One electron on the bare nuclei of H₂O₂S₃ (SMILES O=S(=O)(S)S)

The 7 nuclei of H₂O₂S₃ are fixed by this idealized Z-matrix, in bohr and degrees:
O1
S2 O1 2.74
O3 S2 2.74 O1 121.1
S4 S2 3.92 O1 107.3 O3 123
S5 S2 3.92 O1 107.3 O3 −123
H6 S4 2.53 S2 94.7 O1 −66
H7 S5 2.53 S2 94.7 O1 66
One nonrelativistic electron in ℝ³ has H = −½Δ − Σ Zᵢ/rᵢ in atomic units. We enclose the deepest levels of this ion, H₂O₂S₃⁶⁵⁺.

Bounds are rounded outwards (lower ones down, upper ones up). Percentages come from the printed numbers.

Near a nucleus Z, the other 6 attract by Φ + U₁ + U₂ + …, where the multipole Uₗ has the angular mean square (Mₗrˡ)²/(2l+1), so M₁ is the field. Its 1s level should be near e = −Z²/2 − Φ. Distances are shown rounded, but all sums use them unrounded.
S2: Φ = 2×8/2.74 + 2×16/3.92 + 2×1/4.84 ≈ 14.416, so e ≈ −142.416. The fields, 1.1 from O1, 1.1 from O3, 1.0 from S4, 1.0 from S5 and 2 more, combine to M₁ = 0.208; M₂ = 0.222 and M₃ = 0.316.
S4 and S5: Φ = 8/5.41 + 16/3.92 + 8/5.40 + 16/6.28 + 1/2.53 + 1/8.18 ≈ 10.109, so e ≈ −138.109. The fields at S4, 1.0 from S2, 0.41 from S5, 0.27 from O3, 0.27 from O1 and 2 more, combine to M₁ = 1.85; M₂ = 0.339 and M₃ = 0.082.

Cutting space into disjoint balls and their exterior, with Neumann conditions, lowers every level. For a nucleus alone in a ball of radius d, the slopes of hydrogen's regular s and p solutions at Zd give floors, in units of Z²: S (d = 0.8) has its first two levels above −0.501×256 and −0.129×256; O (d = 0.6) has no level under −0.509×64; H (d = 0.5) has no level under −3.056. In S2's ball the others attract by at most Σ Z/(distance − 0.8) ≈ 2×8/1.94 + 2×16/3.12 + 2×1/4.04, which rounds up to 19.0. The exterior's potential is harmonic, so it is lowest on some ball's surface. For each ball, here are that attraction, the floors under its first two levels, and the floor under the potential on its surface.
ball | others | first | second | surface
O1, O3 | 16.5 | −49.1 | – | −29.9
S2 | 19.0 | −147.3 | −52.1 | −39.0
S4, S5 | 12.3 | −140.6 | −45.4 | −32.3
H6 (the worst H) | 16.9 | −20.0 | – | −18.9
So at most 3 levels lie under ρ = −52.1, set by S2's second level, and the ground energy is at least −147.3, against −2178 for the united atom. The balls tried give no ρ a full hartree above the 1s levels of O, so those aren't enclosed.

With that count, Temple's lower bound lies about σ²/(−52.1 − e) under the energy of a trial function with variance σ². A plain 1s has σ² ≈ M₁²/Z² + 9M₂²/2Z⁴ + 45M₃²/Z⁶. The factor 1 + Σ Uₗ(1/(lZ²) + r/((l+1)Z)), over l ≤ L, cancels those multipoles and gains about 9M₁²/4Z⁴ + 15M₂²/2Z⁶ + 525M₃²/8Z⁸.
S2: σ² ≈ 0.208²/256 + 0.222²/14564 + 0.316²/372827 ≈ 0.00017, and with every remainder bounded it is at most 0.00018, costing 0.00018/90.3 = 2.0×10⁻⁶. Polarizing gains 1.5×10⁻⁶ + 2.2×10⁻⁸ + 1.5×10⁻⁹, and leaves σ² ≤ 3.7×10⁻⁶, 2.7×10⁻⁷, 9.7×10⁻¹⁰ for L = 1, 2, 3.
S4 and S5: σ² ≈ 1.85²/256 + 0.339²/14564 + 0.082²/372827 ≈ 0.013, and with every remainder bounded it is at most 0.014, costing 0.014/86.0 = 0.00016. Polarizing gains 0.00012 + 5.1×10⁻⁸ + 1.0×10⁻¹⁰, and leaves σ² ≤ 9.2×10⁻⁶, 1.2×10⁻⁷, 9.9×10⁻⁸ for L = 1, 2, 3.

Lehmann's method treats the 3 functions together: if (H−λ)(H−ρ) is negative on the span of m of them, m levels lie between λ and ρ. Terms between sites are bounded by Cauchy–Schwarz. This and Ritz's upper bounds take 0.2 s of interval arithmetic. The table has each level's enclosure without polarization, its widths before rounding as L grows, and the best enclosure.
level | near | L=0 | widths at L=1, 2, 3 | best | width/Φ
1 | S2 | [−142.4161981, −142.4161961] | 4×10⁻⁸, 3×10⁻⁹, 2×10⁻¹¹ | [−142.416197670, −142.416197669] | 7×10⁻⁹%
2 | S4/S5 | [−138.10895, −138.10878] | 1×10⁻⁷, 1×10⁻⁹, 1×10⁻⁹ | [−138.108906018, −138.108906016] | 2×10⁻⁸%
3 | S4/S5 | [−138.10895, −138.10878] | 1×10⁻⁷, 1×10⁻⁹, 1×10⁻⁹ | [−138.108906018, −138.108906016] | 2×10⁻⁸%

S4 and S5, 6.28 apart, have an element of H − e of at most 5×10⁻¹⁷ between their functions. Levels 2 and 3 aren't resolved, and differ by at most 2.0×10⁻⁹. The S levels spread over at least 4.30, from S2 up to S4/S5. To more digits S2's e is in [−142.4161962, −142.4161961], so level 1 lies between 1.46×10⁻⁶ and 1.57×10⁻⁶ below it. The balls' −147.3 was 3.4% too low.